From DQG towards DQG+T1+T2, one inequality at a time: quartet NaC, (5e, 8o)

The bond length is set to 2.23 Å. H is the Coulomb Hamiltonian of 5 electrons in the 8 natural orbitals of a ⁴A₂ CASSCF/cc-pVDZ solution, with 6 inner orbitals (4 a₁, 1 b₁, 1 b₂) kept full. This finite model is defined by its integrals in double precision, and its lower bounds say nothing about the continuum.

Orbitals (C2v labels; main atomic weights; outer means beyond the valence shells):
1 (a₁): C 2sσ
2 (b₁), 3 (b₂): C 2pπ
4 (a₁): σ on C; C 2p 85%, Na 3s 8%
5 (a₁): σ*; Na 3s 43%, Na 3p 13%, non-valence 29%
6 (b₁), 7 (b₂): partly outer C pπ
8 (a₁): outer σ

The determinant Φ with occupations |21110000⟩ and unpaired spins up lies at −199.5814 hartree. E is H's lowest quartet eigenvalue, in millihartree (mEh) from there, and −E will be called the correlation energy. Starting from the DQG lower bound, how much does each short violated inequality of type T1 or T2 buy?

Energy bounds are rounded outwards (lower ones down, upper ones up). The gaps and percentages that follow come from the printed numbers.

⟨H⟩ is linear in the one- and two-electron density matrices (the moments), so its minimum under conditions that every state obeys is a lower bound, here certified in interval arithmetic. The minimizing moments are called the optimum. With annihilators a, occupations n = a†a and their total N, ⟨B†B⟩ ≥ 0 for any linear combination B of monomials aa (D), a†a† (Q) or a†a (G). For aaa (T1) or a†aa (T2), the three-electron terms cancel in ⟨B†B + BB†⟩ ≥ 0. With S_z = S = 3/2, the sum rules are ⟨X(N↑ − 4)⟩ = ⟨X(N↓ − 1)⟩ = ⟨XS₊⟩ = 0 for X = 1 or a†a.

Full CI (144 ⁴A₂ functions) gives a state Ψ with the leading weights |21110000⟩ 0.966, |20010110⟩ 0.0031, |10111100⟩ 0.0028, |11011010⟩ 0.0028, |01112000⟩ 0.0023, |20100101⟩ 0.0018 and occupations 1.970, 0.990, 0.990, 0.990, 0.021, 0.014, 0.014, 0.011. Ψ proves E ≤ −46.6449 and is numerically exact, so a lower bound's gap to that is its own slack. DQG gives E ≥ −47.955, a gap of 2.8% of the correlation energy, and DQG+T1+T2 gives E ≥ −46.6749 (0.064%, in 13 s). Each step below finds a few monomials that expose a violation in the last optimum, imposes the condition on all their combinations (a small block of its matrix), and minimizes again. Progress is given as a share of the way from DQG to DQG+T1+T2. Moments are uncertified, and those of the DQG optimum include the occupations 1.967, 0.990, 0.990, 0.991, 0.021, 0.015, 0.015, 0.012.

Step 1. The optimum violates T2 on orbitals 1 [C 2sσ], 4 [σ on C] and 8 [outer σ]. Take B₁ = a†₁↓a₈↑a₄↑ and B₂ = a†₁↓a₈↑a₁↑ (braces are anticommutators).
rounded mean of | Ψ | DQG
{B₁†, B₁} = (1−n₁↓)n₄↑n₈↑ + n₁↓(1−n₄↑)(1−n₈↑) = n₁↓ − n₁↓n₄↑ − n₁↓n₈↑ + n₄↑n₈↑ | 0.0042 | 0.0043
{B₂†, B₂} = n₁↑(1−n₁↓)n₈↑ + (1−n₁↑)n₁↓(1−n₈↑) | 0.0040 | 0.0023
{B₁†, B₂} = [(1−n₁↓)n₈↑ − n₁↓(1−n₈↑)]a†₄↑a₁↑ = −(n₁↓ − n₈↑)a†₄↑a₁↑ | 0.0033 | 0.0038
In the last column the cross term's size exceeds the Cauchy–Schwarz limit √(0.0043×0.0023) = 0.0031. For B = B₁ − B₂, ⟨B†B + BB†⟩ = 0.0043 + 0.0023 − 2×0.0038 = −0.0010, against 0.0016 in Ψ. Then E ≥ −47.930, up by 0.025, and 2.0% of the way.

Step 2. The optimum violates T1 on orbitals 1 [C 2sσ], 2, 3 [C 2pπ], 4 [σ on C], 5 [σ*] and 6, 7 [partly outer C pπ]. Take B₁ = a₆↑a₂↑a₁↑, B₂ = a₇↑a₃↑a₁↑ and B₃ = a₅↑a₄↑a₁↑.
rounded mean of | Ψ | after step 1
{B₁†, B₁} = n₁↑n₂↑n₆↑ + (1−n₁↑)(1−n₂↑)(1−n₆↑) = 1 − n₁↑ − n₂↑ − n₆↑ + n₁↑n₂↑ + n₁↑n₆↑ + n₂↑n₆↑ | 0.00102 | 0.00074
{B₂†, B₂} = n₁↑n₃↑n₇↑ + (1−n₁↑)(1−n₃↑)(1−n₇↑) | 0.00102 | 0.00074
{B₃†, B₃} = n₁↑n₄↑n₅↑ + (1−n₁↑)(1−n₄↑)(1−n₅↑) | 0.00173 | 0.00051
{B₁†, B₂} = [n₁↑ + (1−n₁↑)]a†₂↑a†₆↑a₇↑a₃↑ = a†₂↑a†₆↑a₇↑a₃↑ | 0.00000 | −0.00021
{B₁†, B₃} = [n₁↑ + (1−n₁↑)]a†₂↑a†₆↑a₅↑a₄↑ = a†₂↑a†₆↑a₅↑a₄↑ | −0.00081 | −0.00074
{B₂†, B₃} = [n₁↑ + (1−n₁↑)]a†₃↑a†₇↑a₅↑a₄↑ = a†₃↑a†₇↑a₅↑a₄↑ | −0.00081 | −0.00074
For B = B₁ + B₂ + B₃, the last column gives ⟨B†B + BB†⟩ = 0.00074 + 0.00074 + 0.00051 − 2×0.00021 − 2×0.00074 − 2×0.00074 = −0.00139, against 0.00053 in Ψ. Then E ≥ −47.922, up by 0.008, and 2.6% of the way.

Step 3. The optimum violates T2 on orbitals 1 [C 2sσ], 2 [C 2pπ], 5 [σ*] and 6 [partly outer C pπ]. Take B₁ = a†₁↓a₆↑a₅↑ and B₂ = a†₂↓a₆↑a₂↑.
rounded mean of | Ψ | after step 2
{B₁†, B₁} = (1−n₁↓)n₅↑n₆↑ + n₁↓(1−n₅↑)(1−n₆↑) = n₁↓ − n₁↓n₅↑ − n₁↓n₆↑ + n₅↑n₆↑ | 0.96838 | 0.96781
{B₂†, B₂} = n₂↑(1−n₂↓)n₆↑ + (1−n₂↑)n₂↓(1−n₆↑) | 0.00097 | 0.00034
{B₁†, B₂} = −[n₆↑ + (1−n₆↑)]a†₂↓a†₅↑a₂↑a₁↓ = −a†₂↓a†₅↑a₂↑a₁↓ | −0.02180 | −0.02128
In the last column the cross term's size exceeds the Cauchy–Schwarz limit √(0.96781×0.00034) = 0.01814. For B = B₁ + 35B₂, ⟨B†B + BB†⟩ = 0.96781 + 1225×0.00034 − 70×0.02128 = −0.10529, against 0.63063 in Ψ. Then E ≥ −47.922, with no visible gain.

Step 4. The optimum violates T1 on orbitals 1 [C 2sσ], 4 [σ on C] and 5 [σ*]. Take B₁ = a₄↑a₁↓a₁↑, B₂ = a₅↑a₁↓a₁↑ and B₃ = a₅↑a₄↑a₁↓.
rounded mean of | Ψ | after step 3
{B₁†, B₁} = n₁↑n₁↓n₄↑ + (1−n₁↑)(1−n₁↓)(1−n₄↑) = 1 − n₁↑ − n₁↓ − n₄↑ + n₁↑n₁↓ + n₁↑n₄↑ + n₁↓n₄↑ | 0.96917 | 0.96875
{B₂†, B₂} = n₁↑n₁↓n₅↑ + (1−n₁↑)(1−n₁↓)(1−n₅↑) | 0.00626 | 0.00531
{B₃†, B₃} = n₁↓n₄↑n₅↑ + (1−n₁↓)(1−n₄↑)(1−n₅↑) | 0.00572 | 0.00441
{B₁†, B₂} = [n₁↑n₁↓ − (1−n₁↑)(1−n₁↓)]a†₄↑a₅↑ = −(1 − n₁↑ − n₁↓)a†₄↑a₅↑ | −0.00142 | 0.00039
{B₁†, B₃} = [n₁↓n₄↑ − (1−n₁↓)(1−n₄↑)]a†₁↑a₅↑ = −(1 − n₁↓ − n₄↑)a†₁↑a₅↑ | −0.01514 | −0.01615
{B₂†, B₃} = −[n₁↓n₅↑ − (1−n₁↓)(1−n₅↑)]a†₁↑a₄↑ = (1 − n₁↓ − n₅↑)a†₁↑a₄↑ | 0.00527 | 0.00488
For B = B₁ − 31B₂ + 35B₃, the last column gives ⟨B†B + BB†⟩ = 0.96875 + 961×0.00531 + 1225×0.00441 − 62×0.00039 − 70×0.01615 − 2170×0.00488 = −0.27037, against 1.58437 in Ψ. Then E ≥ −47.919, up by 0.003, and 2.8% of the way.

Step 5. The optimum violates T1 on orbitals 1 [C 2sσ], 2, 3 [C 2pπ], 5 [σ*], 6, 7 [partly outer C pπ] and 8 [outer σ]. Take B₁ = a₈↑a₅↑a₁↑, B₂ = a₈↑a₇↑a₃↑ and B₃ = a₈↑a₆↑a₂↑.
rounded mean of | Ψ | after step 4
{B₁†, B₁} = n₁↑n₅↑n₈↑ + (1−n₁↑)(1−n₅↑)(1−n₈↑) = 1 − n₁↑ − n₅↑ − n₈↑ + n₁↑n₅↑ + n₁↑n₈↑ + n₅↑n₈↑ | 0.00241 | 0.00108
{B₂†, B₂} = n₃↑n₇↑n₈↑ + (1−n₃↑)(1−n₇↑)(1−n₈↑) | 0.00086 | 0.00061
{B₃†, B₃} = n₂↑n₆↑n₈↑ + (1−n₂↑)(1−n₆↑)(1−n₈↑) | 0.00086 | 0.00061
{B₁†, B₂} = [n₈↑ + (1−n₈↑)]a†₁↑a†₅↑a₇↑a₃↑ = a†₁↑a†₅↑a₇↑a₃↑ | 0.00101 | 0.00059
{B₁†, B₃} = [n₈↑ + (1−n₈↑)]a†₁↑a†₅↑a₆↑a₂↑ = a†₁↑a†₅↑a₆↑a₂↑ | 0.00101 | 0.00059
{B₂†, B₃} = [n₈↑ + (1−n₈↑)]a†₃↑a†₇↑a₆↑a₂↑ = a†₃↑a†₇↑a₆↑a₂↑ | 0.00000 | −0.00026
For B = B₁ − B₂ − B₃, the last column gives ⟨B†B + BB†⟩ = 0.00108 + 0.00061 + 0.00061 − 2×0.00059 − 2×0.00059 − 2×0.00026 = −0.00058, against 0.00009 in Ψ. Then E ≥ −47.911, up by 0.008, and 3.4% of the way.

Step 6. The optimum violates T1 on orbitals 1 [C 2sσ], 3 [C 2pπ], 4 [σ on C], 5 [σ*] and 7 [partly outer C pπ]. Take B₁ = a₇↑a₅↑a₄↓, B₂ = a₇↑a₁↓a₁↑, B₃ = a₇↑a₄↑a₁↓ and B₄ = a₅↑a₃↑a₁↓.
rounded mean of | Ψ | after step 5
{B₁†, B₁} = n₄↓n₅↑n₇↑ + (1−n₄↓)(1−n₅↑)(1−n₇↑) = 1 − n₄↓ − n₅↑ − n₇↑ + n₄↓n₅↑ + n₄↓n₇↑ + n₅↑n₇↑ | 0.97485 | 0.97524
{B₂†, B₂} = n₁↑n₁↓n₇↑ + (1−n₁↑)(1−n₁↓)(1−n₇↑) | 0.01127 | 0.01107
{B₃†, B₃} = n₁↓n₄↑n₇↑ + (1−n₁↓)(1−n₄↑)(1−n₇↑) | 0.00881 | 0.00862
{B₄†, B₄} = n₁↓n₃↑n₅↑ + (1−n₁↓)(1−n₃↑)(1−n₅↑) | 0.00681 | 0.00617
{B₁†, B₂} = [n₇↑ + (1−n₇↑)]a†₄↓a†₅↑a₁↓a₁↑ = a†₄↓a†₅↑a₁↓a₁↑ | −0.02267 | −0.02580
{B₁†, B₃} = [n₇↑ + (1−n₇↑)]a†₄↓a†₅↑a₄↑a₁↓ = a†₄↓a†₅↑a₄↑a₁↓ | −0.01056 | −0.00791
{B₁†, B₄} = −[n₅↑ + (1−n₅↑)]a†₄↓a†₇↑a₃↑a₁↓ = −a†₄↓a†₇↑a₃↑a₁↓ | −0.03059 | −0.03396
{B₂†, B₃} = −[n₁↓n₇↑ − (1−n₁↓)(1−n₇↑)]a†₁↑a₄↑ = (1 − n₁↓ − n₇↑)a†₁↑a₄↑ | 0.00085 | 0.00064
{B₂†, B₄} = −[n₁↓ + (1−n₁↓)]a†₁↑a†₇↑a₅↑a₃↑ = −a†₁↑a†₇↑a₅↑a₃↑ | −0.00413 | −0.00448
{B₃†, B₄} = [n₁↓ + (1−n₁↓)]a†₄↑a†₇↑a₅↑a₃↑ = a†₄↑a†₇↑a₅↑a₃↑ | 0.00477 | 0.00499
For B = B₁ + 9B₂ − 9B₃ + 17B₄, the last column gives ⟨B†B + BB†⟩ = 0.97524 + 81×0.01107 + 81×0.00862 + 289×0.00617 − 18×0.02580 + 18×0.00791 − 34×0.03396 − 162×0.00064 − 306×0.00448 − 306×0.00499 = −0.12490, against 0.45028 in Ψ. Then E ≥ −47.906, up by 0.005, and 3.8% of the way.

Step 7. The optimum violates T2 on orbitals 1 [C 2sσ], 3 [C 2pπ], 5 [σ*] and 7 [partly outer C pπ]. Take B₁ = a†₁↓a₇↑a₅↑ and B₂ = a†₃↓a₇↑a₃↑.
rounded mean of | Ψ | after step 6
{B₁†, B₁} = (1−n₁↓)n₅↑n₇↑ + n₁↓(1−n₅↑)(1−n₇↑) = n₁↓ − n₁↓n₅↑ − n₁↓n₇↑ + n₅↑n₇↑ | 0.96838 | 0.96754
{B₂†, B₂} = n₃↑(1−n₃↓)n₇↑ + (1−n₃↑)n₃↓(1−n₇↑) | 0.00097 | 0.00027
{B₁†, B₂} = −[n₇↑ + (1−n₇↑)]a†₃↓a†₅↑a₃↑a₁↓ = −a†₃↓a†₅↑a₃↑a₁↓ | −0.02180 | −0.02141
In the last column the cross term's size exceeds the Cauchy–Schwarz limit √(0.96754×0.00027) = 0.01616. For B = B₁ + 33B₂, ⟨B†B + BB†⟩ = 0.96754 + 1089×0.00027 − 66×0.02141 = −0.15149, against 0.58591 in Ψ. Then E ≥ −47.906, with no visible gain.

Step 8. The optimum violates T1 on orbitals 1 [C 2sσ], 2 [C 2pπ], 4 [σ on C], 5 [σ*] and 6 [partly outer C pπ]. Take B₁ = a₆↑a₅↑a₄↓, B₂ = a₆↑a₁↓a₁↑, B₃ = a₆↑a₄↑a₁↓ and B₄ = a₅↑a₂↑a₁↓.
rounded mean of | Ψ | after step 7
{B₁†, B₁} = n₄↓n₅↑n₆↑ + (1−n₄↓)(1−n₅↑)(1−n₆↑) = 1 − n₄↓ − n₅↑ − n₆↑ + n₄↓n₅↑ + n₄↓n₆↑ + n₅↑n₆↑ | 0.97485 | 0.97536
{B₂†, B₂} = n₁↑n₁↓n₆↑ + (1−n₁↑)(1−n₁↓)(1−n₆↑) | 0.01127 | 0.01104
{B₃†, B₃} = n₁↓n₄↑n₆↑ + (1−n₁↓)(1−n₄↑)(1−n₆↑) | 0.00881 | 0.00859
{B₄†, B₄} = n₁↓n₂↑n₅↑ + (1−n₁↓)(1−n₂↑)(1−n₅↑) | 0.00681 | 0.00577
{B₁†, B₂} = [n₆↑ + (1−n₆↑)]a†₄↓a†₅↑a₁↓a₁↑ = a†₄↓a†₅↑a₁↓a₁↑ | −0.02267 | −0.02575
{B₁†, B₃} = [n₆↑ + (1−n₆↑)]a†₄↓a†₅↑a₄↑a₁↓ = a†₄↓a†₅↑a₄↑a₁↓ | −0.01056 | −0.00800
{B₁†, B₄} = −[n₅↑ + (1−n₅↑)]a†₄↓a†₆↑a₂↑a₁↓ = −a†₄↓a†₆↑a₂↑a₁↓ | −0.03059 | −0.03381
{B₂†, B₃} = −[n₁↓n₆↑ − (1−n₁↓)(1−n₆↑)]a†₁↑a₄↑ = (1 − n₁↓ − n₆↑)a†₁↑a₄↑ | 0.00085 | 0.00067
{B₂†, B₄} = −[n₁↓ + (1−n₁↓)]a†₁↑a†₆↑a₅↑a₂↑ = −a†₁↑a†₆↑a₅↑a₂↑ | −0.00413 | −0.00431
{B₃†, B₄} = [n₁↓ + (1−n₁↓)]a†₄↑a†₆↑a₅↑a₂↑ = a†₄↑a†₆↑a₅↑a₂↑ | 0.00477 | 0.00512
For B = B₁ + 8B₂ − 9B₃ + 16B₄, the last column gives ⟨B†B + BB†⟩ = 0.97536 + 64×0.01104 + 81×0.00859 + 256×0.00577 − 16×0.02575 + 18×0.00800 − 32×0.03381 − 144×0.00067 − 256×0.00431 − 288×0.00512 = −0.16949, against 0.44814 in Ψ. Then E ≥ −47.885, up by 0.021, and 5.5% of the way.

Some later steps, taken in the same way:
step | type | the block's lowest eigenvalue | E ≥ | of the way | gap over −E
10 | T2 | −0.00042 | −47.881 | 5.8% | 2.7%
15 | T2 | −0.00027 | −47.815 | 11% | 2.5%
20 | T2 | −0.000067 | −47.804 | 12% | 2.5%
21 | T2 | −0.000061 | −47.803 | 12% | 2.5%

At step 10, withdrawing the block of step 1, 2, 3, 4, 5, 6, 7 or 8 would cost 0.002, 0.001, under 0.001, under 0.001, 0.010, 0.022, under 0.001 or 0.022 mEh. After step 21 the search finds nothing more to add. After step 21, the whole matrices still have an eigenvalue of −0.0016 in T1 and −0.0021 in T2.